The transverse-field Ising model on a polyhedron of 10 triangles and 1 quadrilateral, at Γ = 1

With Pauli matrices on 8 sites, H = C − Γ Σ Xᵢ and C = Σ J ZᵢZⱼ over 17 bonds:
J = 1 on the path 1–2–…–8, 1–4, 1–5, 2–5, 2–7, 3–7, 4–7, 4–8, 5–7, 5–8, 6–8
Bound the lowest energy E₀.

Bounds are rounded outwards (lower ones down, upper ones up), and the values g(b) are rounded down before they are summed. Errors come from the printed bounds.

C is least, −7, in 8 configurations, such as {2,4,6} down, which frustrates 1–5, 3–7, 5–7, 5–8, 7–8. So −7 − 8×1 = −15 ≤ E₀ ≤ −8, the energy with every X = 1. Give each site half of its bonds' energy, of size at most ½Σ|J|. Xᵢ anticommutes with that, so E₀ ≥ −3×√(1² + 1.5²) − 2×√(1² + 2²) − √(1² + 2.5²) − 2×√(1² + 3²) ≥ −18.898. That ignores frustration. Sharing out only 0.2C, and bounding the rest by C's minimum, E₀ ≥ −0.8×7 − 3×√(1² + 0.3²) − 2×√(1² + 0.4²) − √(1² + 0.5²) − 2×√(1² + 0.6²) ≥ −14.337.

No off-diagonal element is positive, so E₀ ≥ min Hψ/ψ over configurations, for any ψ > 0 (Barta). Take ψ = r^(C/2) with r = 0.75. If flipping site i raises C by 2bᵢ, then Hψ/ψ = Σ g(bᵢ) with g(b) = −b/2 − 0.75ᵇ, which is at least −3.178 at b = 6, −2.738 at 5, −2.317 at 4, −1.922 at 3, −1.563 at 2, −1.25 at 1, −1 at 0, −0.834 at −1, −0.778 at −2, −0.871 at −3, −1.161 at −4, −1.714 at −5, −2.619 at −6. The worst configuration at each value of C:
C | configurations | down spins of the worst | Hψ/ψ
−7 | 8 | {2,4,6} | g(5) + g(4) + g(3) + 2g(1) + 3g(0) ≥ −12.477
−5 | 30 | {2…6} | g(4) + g(3) + g(2) + 2g(1) + 2g(0) + g(−1) ≥ −11.136
−3 | 48 | {2,4,5,6,7} | g(4) + 2g(3) + g(1) + g(0) + g(−1) + 2g(−2) ≥ −10.801
−1 | 56 | {2,4} | g(5) + g(4) + 2g(1) + 3g(−2) + g(−3) ≥ −10.76
1 | 50 | {4,6} | g(5) + g(3) + g(0) + 2g(−1) + 2g(−2) + g(−4) ≥ −10.045
3 | 28 | {2,6} | g(4) + g(3) + 2g(−1) + 3g(−2) + g(−5) ≥ −9.955
5 | 16 | {1,3} | 2g(3) + g(0) + g(−1) + g(−3) + 3g(−4) ≥ −10.032
7 | 8 | {4} | g(5) + 2g(−1) + g(−2) + g(−3) + 3g(−4) ≥ −9.538
9 | 4 | {2} | g(4) + 2g(−1) + g(−3) + 3g(−4) + g(−5) ≥ −10.053
11 | 6 | {1} | g(3) + g(−2) + 3g(−3) + 2g(−4) + g(−6) ≥ −10.254
17 | 2 | {} | 3g(−3) + 2g(−4) + g(−5) + 2g(−6) ≥ −11.887
So Barta's bound is E₀ ≥ −12.477.

The eigenvector certifies −10.74934 ≤ E₀ ≤ −10.74933. It has mean X ≈ 0.73, and weight ≈ 0.45 on the 8 minima of C. Optimized Barta and Rayleigh bounds, with sizes counted after symmetry, and errors from that upper end relative to the 2.74933 that it gains below −8:
  log ψ ∝ C (1 parameter): −12.454 (62%) and −10.527 (8.1%)
  a weight per bond (10 parameters): −11.678 (34%) and −10.628 (4.4%)
  + ZᵢZⱼ at distance 2 (18 parameters): −11.043 (11%) and −10.736 (0.48%)
  + any function of each bᵢ (31 parameters): −10.820 (2.6%) and −10.7456 (0.14%)
Minimizing ⟨H⟩ subject only to ⟨O†O⟩ ≥ 0 needs no enumeration. It gives −11.157 (15%; 60 moments) with O spanned by 1 and single Paulis, −11.157 (15%; 146 moments) with bond ZZ too and −10.765 (0.57%; 868 moments, 0.5 s) with all bond strings.

The two simple lower bounds at other fields, each retuned, with wC shared out among the sites and the rest bounded by C's minimum:
Γ | w | anticommutation ≥ | r | Barta ≥ | E₀ ≤
0.25 | 0.05 | −8.84 | 0.581 | −8.14 | −7.55
3 | 0.6 | −29.01 | 0.8724 | −26.49 | −25.11
10 | 1 | −81.93 | 0.9539 | −80.94 | −80.38